Error bounds on the quadrupole moment Θ_xx of hydrogen selenide

Hydrogen selenide, H₂Se, lies in the yz plane, with z pointing from Se along the bisector of its two equal bonds. It has Se–H = 1.48 Å and ∠HSeH = 91°. Ĥ is the Coulomb Hamiltonian of 8 electrons (28 more are frozen) in 6 orbitals: 8a₁² 4b₂² 9a₁² 4b₁² of Hartree–Fock (RHF) in cc-pVDZ, and the 2 virtual combinations closest to the STO-3G space. Its rounded integrals define a finite-basis problem, not the continuum one. Energies are in mEh, with totals counted from E(RHF) = −2400.971 Eh. The Fock levels are 8a₁ −925 (77% on Se), 4b₂ −547 (53% on H), 9a₁ −474 (76% on Se), 4b₁ −356 (100% on Se), 5b₂ 288 (52% on Se) and 10a₁ 380 (54% on H). Percentages are uncertified weights of orbitals on sets of like atoms and, below, of vectors in excitations i → a of the RHF determinant (only the largest are listed).

ψ is the lowest of 37 ¹A₁ states (in C₂v), and A is the quadrupole moment Θ_xx, ½Σq(3x² − r²) over all charges q, about the centre of nuclear charge (in ea₀²). Operators are projected on these states. Atomic orbitals are the valence STO-3G functions, projected on the active orbitals and Löwdin-orthogonalized. Enclose ⟨A⟩ in ψ from the means E, a and standard deviations σ, Δ of Ĥ, A in trial states φ: the normalized Møller–Plesset wavefunctions through a given order. A sharp floor under the second level may be used. Bounds are rounded outwards. Widths are taken from the printed bounds; other table entries, intermediate steps and diagnostics use unrounded values.

As an exception, ratios quoted in the text come from the printed numbers. Bounds on sin θ and the margin after ± are rounded up, and the worst-case cos θ down.

The one-electron matrix of A has the rounded eigenvalues −2.46, −0.21, 0.83, 0.93, 4.1, 4.38, and the nuclei and frozen electrons add −7.43. Filling the unrounded ones from either end with 4 pairs gives A₋ = −9.3 ≤ A ≤ A₊ = 13.1. Shell by shell, RHF gives −7.434 (nuclei and frozen electrons) + 2×0.631 (8a₁) + 2×2.344 (4b₂) + 2×1.656 (9a₁) − 2×2.457 (4b₁) ≈ −3.1. The determinant's Δ² = 2×1.63² (4b₂ → 5b₂) + 2×1.56² (8a₁ → 10a₁) + 2×1.18² (9a₁ → 10a₁) ≈ 3.60², and its σ² = 203² is 26% 4b₂ 9a₁ → 5b₂ 10a₁, 18% 4b₂² → 5b₂² and 10% 4b₂² → 10a₁². The second ¹A₁ level (50% 9a₁ → 10a₁), rounded down, is β = 479. A verified Cholesky factorization of Ĥ − β plus a rank-one term proves that only ψ lies below it (this step needs the whole matrix, and is not timed below).

Write ψ = φ cos θ + χ sin θ, with χ ⊥ φ. Any admixture of levels above β adds to the spread of φ's energy, so (Temple, Eckart) tan θ ≤ σ/(β − E), which for order 1 is 72.34/(479 + 30.0): at worst, sin θ = 0.1408 and cos θ = 0.9900. If B ⪰ 0 has mean b in φ, Cauchy–Schwarz gives ⟨B⟩ ≥ ⟨ψ|B|φ⟩²/b ≥ (b cos θ − Δ sin θ)²/b for a positive bracket (Weinhold). Here a = −3.07 and Δ = 3.320. For B = A + 9.3 the bracket is 6.23×0.9900 − 3.320×0.1408 = 5.70, so ⟨A⟩ ≥ −9.3 + 5.70²/6.23 ≈ −4.1. For B = 13.1 − A the bracket is 16.17×0.9900 − 3.320×0.1408 = 15.54, so ⟨A⟩ ≤ 13.1 − 15.54²/16.17 ≈ −1.8. Without Δ, the bound a ± (A₊ − A₋) sin θ = −3.07 ± 3.16 is 2.7 times as wide.

The same steps for each trial state, with the milliseconds taken to find it, give:
φ | dimension | ms | E | σ | a | Δ | sin θ ≤ | lower | upper
RHF | 1 | <0.1 | 0.0 | 203 | −3.08 | 3.60 | 0.390 | −6.3 | 1.9
order 1 | 18 | 0.1 | −30.0 | 72.3 | −3.07 | 3.32 | 0.141 | −4.1 | −1.8
order 2 | 37 | 0.2 | −33.9 | 29.4 | −3.04 | 3.22 | 0.0572 | −3.43 | −2.62
order 3 | 37 | 0.2 | −34.6 | 12.5 | −3.03 | 3.19 | 0.0244 | −3.19 | −2.86
order 4 | 37 | 0.2 | −34.7 | 5.40 | −3.03 | 3.17 | 0.0106 | −3.10 | −2.95
order 6 | 37 | 0.3 | −34.7 | 1.01 | −3.026 | 3.17 | 0.00197 | −3.039 | −3.013
order 8 | 37 | 0.3 | −34.7 | 0.187 | −3.0264 | 3.17 | 0.000365 | −3.0288 | −3.0240

The RHF value, −3.08483, is first excluded by order 6, and order 8 proves that correlation in this space raises ⟨A⟩ by 0.0560 to 0.0609 ea₀². ⟨A⟩ is negative, as order 1 is the first to prove. The width at order 8 is 8.2% of 0.0583, the distance from RHF's −3.0848 to the uncertified true −3.0265.

Diagonalization (uncertified) gives E₀ = −34.69 and ⟨A⟩ = −3.02647, and locates the slack. For some of the trial states, the table compares the bound on sin θ that an exact E₀ would allow with the true value, and then shows what the error χ is made of and how much it changes ⟨A⟩:
φ | E − E₀ | Eckart's √((E − E₀)/(β − E₀)) | true sin θ | χ | unsigned cosine of χ and (A − a)φ | linear term, sin 2θ ⟨χ, Aφ⟩ | ⟨A⟩ − a
order 1 | 4.7 | 0.096 | 0.067 | 88% doubles | 0.082 | 0.037 | 0.039
order 2 | 0.76 | 0.039 | 0.027 | 77% doubles | 0.068 | 0.012 | 0.012
order 3 | 0.13 | 0.017 | 0.011 | 67% doubles | 0.039 | 0.0029 | 0.0030
order 4 | 0.024 | 0.0068 | 0.0049 | 58% doubles | 0.011 | 0.00033 | 0.00035
order 6 | 0.00079 | 0.0013 | 0.00090 | 48% doubles | 0.036 | −0.00020 | −0.00020

At order 2, the bound on sin θ is 2.1 times the truth: it allows for an error only 514 above E₀, while the root-mean-square excitation is 1070. For order 2, (A − a)φ is 97% singles and χ mainly doubles, and taking the two as parallel overstates the linear term 15-fold.

With order 8's sin θ ≤ 0.000365, other observables are bounded too:
observable | range | RHF | a | Δ | lower | upper
occupation of 5b₂, the number of electrons in that orbital | [0, 2] | 0 | 0.03377 | 0.233 | 0.03360 | 0.03395
double occupancy of H, n↑n↓ in its atomic 1s orbital, averaged over the 2 such atoms | [0, 1] | 0.2425 | 0.19055 | 0.275 | 0.19034 | 0.19075

Varying Se–H, with new orbitals, order 8 gives:
Se–H | β − E | σ | sin θ ≤ | range | a | Δ | lower | upper
1.30 Å | 634 | 0.0947 | 0.000150 | [−7.9, 11.5] | −2.7988 | 2.73 | −2.7997 | −2.7979
1.48 Å | 514 | 0.187 | 0.000365 | [−9.3, 13.1] | −3.0264 | 3.17 | −3.0288 | −3.0240
1.70 Å | 393 | 0.386 | 0.000981 | [−11.3, 15.2] | −3.235 | 3.73 | −3.243 | −3.227
2.00 Å | 272 | 0.849 | 0.00313 | [−14.6, 18.4] | −3.357 | 4.45 | −3.386 | −3.329
2.40 Å | 165 | 2.14 | 0.0130 | [−19.8, 23.8] | −3.20 | 5.11 | −3.34 | −3.05

So ⟨A⟩ falls at each step up to 2.00 Å.